The spectral gap from a supersymmetric partner

On the line let W = x³ + 2x + 3 and H₋ = −d²/dx² + W² − W′. Its gap Δ is the slowest relaxation rate of the diffusion dX = −2W(X)dt + √2·dB. Bound Δ.

Bounds are rounded outwards (lower ones down, upper ones up). Percentages come from the rounded numbers as printed.

With Q = d/dx + W, H₋ = Q†Q annihilates the normalizable exp(−∫W). QQ† has the same spectrum without that zero, so Δ is the lowest level of H = QQ† = −d²/dx² + V, with V = W² + W′. Here V = x⁶ + 4x⁴ + 6x³ + 7x² + 12x + 11.

As H = H₋ + 2W′ and
  2W′ − 4 = 6x² ≥ 0
the Bakry–Émery bound is Δ ≥ 4.

For real w(x), integrating ‖ψ′ + wψ‖² by parts gives H = A†A + U, with A = d/dx + w and U = V + w′ − w². As A†A ≥ 0, Δ ≥ inf U, and a number lies under U if the difference can be written with no negative term.

With w = ax³, U = (1 − a²)x⁶ + 4x⁴ + 6x³ + (3a + 7)x² + 12x + 11, and inf U is largest near a = 1.00. For w = x³,
  w′ = 3x² and w² = x⁶
  U = 4x⁴ + 6x³ + 10x² + 12x + 11
  U − 19/3 = 4x⁴ + 6x³ + 10x² + 12x + 14/3 = 4x²(x + 3/4)² + (54/7)(x + 7/9)² + x²/28 ≥ 0
so Δ ≥ 19/3 > 6.33.

With w = bx² + a, U = x⁶ + (4 − b²)x⁴ + 6x³ + (7 − 2ab)x² + (2b + 12)x + 11 − a², and inf U is largest near a = 1.20 and b = −2.39. For w = 6/5 − 12x²/5,
  w′ = −24x/5 and w² = 144x⁴/25 − 144x²/25 + 36/25
  U = x⁶ − 44x⁴/25 + 6x³ + 319x²/25 + 36x/5 + 239/25
  U − 41/5 = (x + 6/5)²[(x + 2/5)²[(x − 8/5)² + 203001/86425] + (4419/86425)(x − 495/491)²] + (3528/12275)(x + 769/1050)² ≥ 0
so Δ ≥ 41/5 = 8.2.

No orthogonality is needed for an upper bound on the partner. Take ψ = φ = e^(−9(x + 2/3)²/4), so that ψ′/φ = −9x/2 − 3. Averaging over the normalized φ², x is Gaussian with mean −2/3 and variance 1/9, so ⟨x⟩ = −2/3, ⟨x²⟩ = 5/9, ⟨x³⟩ = −14/27, ⟨x⁴⟩ = 43/81 and ⟨x⁶⟩ = 499/729. Then
  kinetic = ⟨81x²/4 + 27x + 9⟩ = 45/4 − 18 + 9 = 9/4
  potential = ⟨x⁶ + 4x⁴ + 6x³ + 7x² + 12x + 11⟩ = 499/729 + 172/81 − 28/9 + 35/9 − 8 + 11 = 4801/729
and Δ ≤ 9/4 + 4801/729 = 25765/2916 < 8.84.

So 8.20 ≤ Δ ≤ 8.84, a gap of 7.3% of Δ itself. Numerically (uncertified) Δ ≈ 8.717. On the same scale the lower bounds 4.00, 6.33 and 8.20 miss it by 54%, 27% and 5.9%, and the upper by 1.4%.